Closed-form bounds for a C₂₂H₁₄ hydrocarbon with one square, three hexagons and one octagon in the Hubbard model

The molecule is C₂₂H₁₄, with the SMILES C1=CC2=C(C3=CC=CC=C23)C2=C3C=CC=CC3=CC=C2C=C1. Its 22 carbons, numbered in that order, have one π orbital each, and the 26 bonds are 1–2–…–10, 11–12–…–22, 1–22, 3–10, 4–11, 5–10, 11–20 and 12–17. The Hamiltonian is H = −t Σ hᵢⱼ + U Σ nᵢ↑nᵢ↓, where hᵢⱼ = Σσ (c†ᵢσ cⱼσ + h.c.) hops along a bond. Here t = 1 and U = 4, so energies are in units of t.

We bracket E₀, the lowest energy of this finite lattice model with 22 π electrons, from the bond graph and its spectrum. Working figures are rounded, while bounds come from interval arithmetic.

Bounds are rounded outwards (lower ones down, upper ones up), and working figures to the nearest. Gaps and percentages come from the printed bounds, and a percentage after “at least” is rounded down.

The graph is bipartite, with the 11 atoms 1, 3, 5, 7, 9, 11, 13, 15, 17, 19 and 21 on one sublattice and 11 on the other, so by Lieb's theorem the ground state has spin 0. Its adjacency matrix A has no zero eigenvalues, and the eigenvalues are ±x, where y = x² solves y¹¹ − 26y¹⁰ + 285y⁹ − … − 1 = 0. So x = 2.59567, 2.29367, 1.89733, 1.64263, 1.55630, 1.36243, 1.10472, 1.07455, 0.75926, 0.68705 and 0.04105. Dropping the repulsion gives E₀ ≥ −2Σx ≥ −30.030.

Langer and Mattis's bound splits H − 22 by spin, into two copies of Tσ + Σsᵢ(nᵢσ − ½), where Tσ is one spin's hopping and sᵢ = 2nᵢ,−σ − 1 = ±1 is conserved. With s the diagonal matrix of those signs, each is at least −½tr√(A² + 1 − (As + sA)). Changing sign on one sublattice reverses only the last term, so by concavity it can be dropped:
E₀ ≥ 22 − tr√(A² + 1) ≈ 22 − 2(2.7816 + 2.5022 + 2.1447 + 1.9231 + 1.8499 + 1.6900 + 1.4901 + 1.4679 + 1.2556 + 1.2133 + 1.0008) = −16.6384, and the certified bound is E₀ ≥ −16.639.

Counting closed walks avoids the eigenvalues. From tr A² = 52, Jensen's inequality gives E₀ ≥ 22 − 22√(26/11 + 1) ≥ −18.349. The graph has 26 bonds, 38 two-bond paths, 58 three-bond paths, eight three-armed stars, one 4-cycle, four tailed 4-cycles and three 6-cycles, so tr A⁴ = 2×26 + 4×38 + 8×1 = 212 and tr A⁶ = 2×26 + 12×38 + 6×58 + 12×8 + 48×1 + 12×4 + 12×3 = 1084. The Gauss rule with these moments of y = x² has nodes at the roots of 35y² − 229y + 204, 1.0638 and 5.4791, with weights 15.5233 and 6.4767. It can only overestimate √(y + 1), whose fourth derivative is negative, so E₀ ≥ −16.787, which recovers 91% of the 1.710 that Jensen lost.

For upper bounds, let the two spins fill the negative levels of −A with opposite staggered potentials ±Δ. At Δ = 1.5, with ω = √(x² + Δ²), each eigenvalue ±x contributes −x²/ω to the hopping energy and Δ/ω to the total staggered moment.

x | eigenvalues | ω | x²/ω | Δ/ω
2.59567 | 2 | 2.9979 | 2.2474 | 0.5004
2.29367 | 2 | 2.7406 | 1.9196 | 0.5473
1.89733 | 2 | 2.4186 | 1.4884 | 0.6202
1.64263 | 2 | 2.2245 | 1.2130 | 0.6743
1.55630 | 2 | 2.1615 | 1.1206 | 0.6940
1.36243 | 2 | 2.0264 | 0.9160 | 0.7402
1.10472 | 2 | 1.8629 | 0.6551 | 0.8052
1.07455 | 2 | 1.8452 | 0.6258 | 0.8129
0.75926 | 2 | 1.6812 | 0.3429 | 0.8922
0.68705 | 2 | 1.6499 | 0.2861 | 0.9091
0.04105 | 2 | 1.5006 | 0.0011 | 0.9996

The hopping energy is −21.6320, and the moment per atom is m = 0.74504. Each atom's double occupancy is (1 − mᵢ²)/4, and uneven moments only lower the total, so this spin-density wave's repulsion is at most 22(1 − m²) ≈ 9.7881, and E₀ ≤ −11.843. A self-consistent unrestricted determinant reaches −11.864, with |n↑ − n↓| = 0.78 (21), 0.77 (1, 2, 13, 16, 18, 19, 22), 0.76 (6, 7, 8, 9, 14, 15), 0.73 (4), 0.72 (3), 0.71 (5, 10), 0.69 (11), 0.68 (12, 20) and 0.67 (17) on the atoms in brackets.

A product of singlets puts the six-electron ground state on the hexagons {5, 6, 7, 8, 9, 10} and {11, 12, 17, 18, 19, 20} (at most −3.6687 each) and the two-electron one on 1–2, 3–4, 13–14, 15–16 and 21–22 (2 − √8 = −0.8284 each). The other nine bonds average to zero, so E₀ ≤ −11.479.

With the unrestricted determinant, −16.639 ≤ E₀ ≤ −11.864, a gap of 40% of that state's binding energy from separate atoms. A matrix-product state of bond dimension 200 reaches −14.265, so at least 50% of that gap is on the upper side. Redoing the closed-form constructions at other U, with Δ retuned (to 0, the free determinant, for U ≤ 0.5), gives:

U | E₀ ≥ | ≤ spin-density wave | ≤ product of singlets | gap to the best of these
0.5 | −27.584 | −27.279 | −23.378 | 1.1%
1 | −25.443 | −24.541 | −21.009 | 3.7%
2 | −21.829 | −19.262 | −16.999 | 13%
8 | −10.858 | −6.335 | −6.456 | 68%
16 | −6.141 | −3.228 | −3.351 | 83%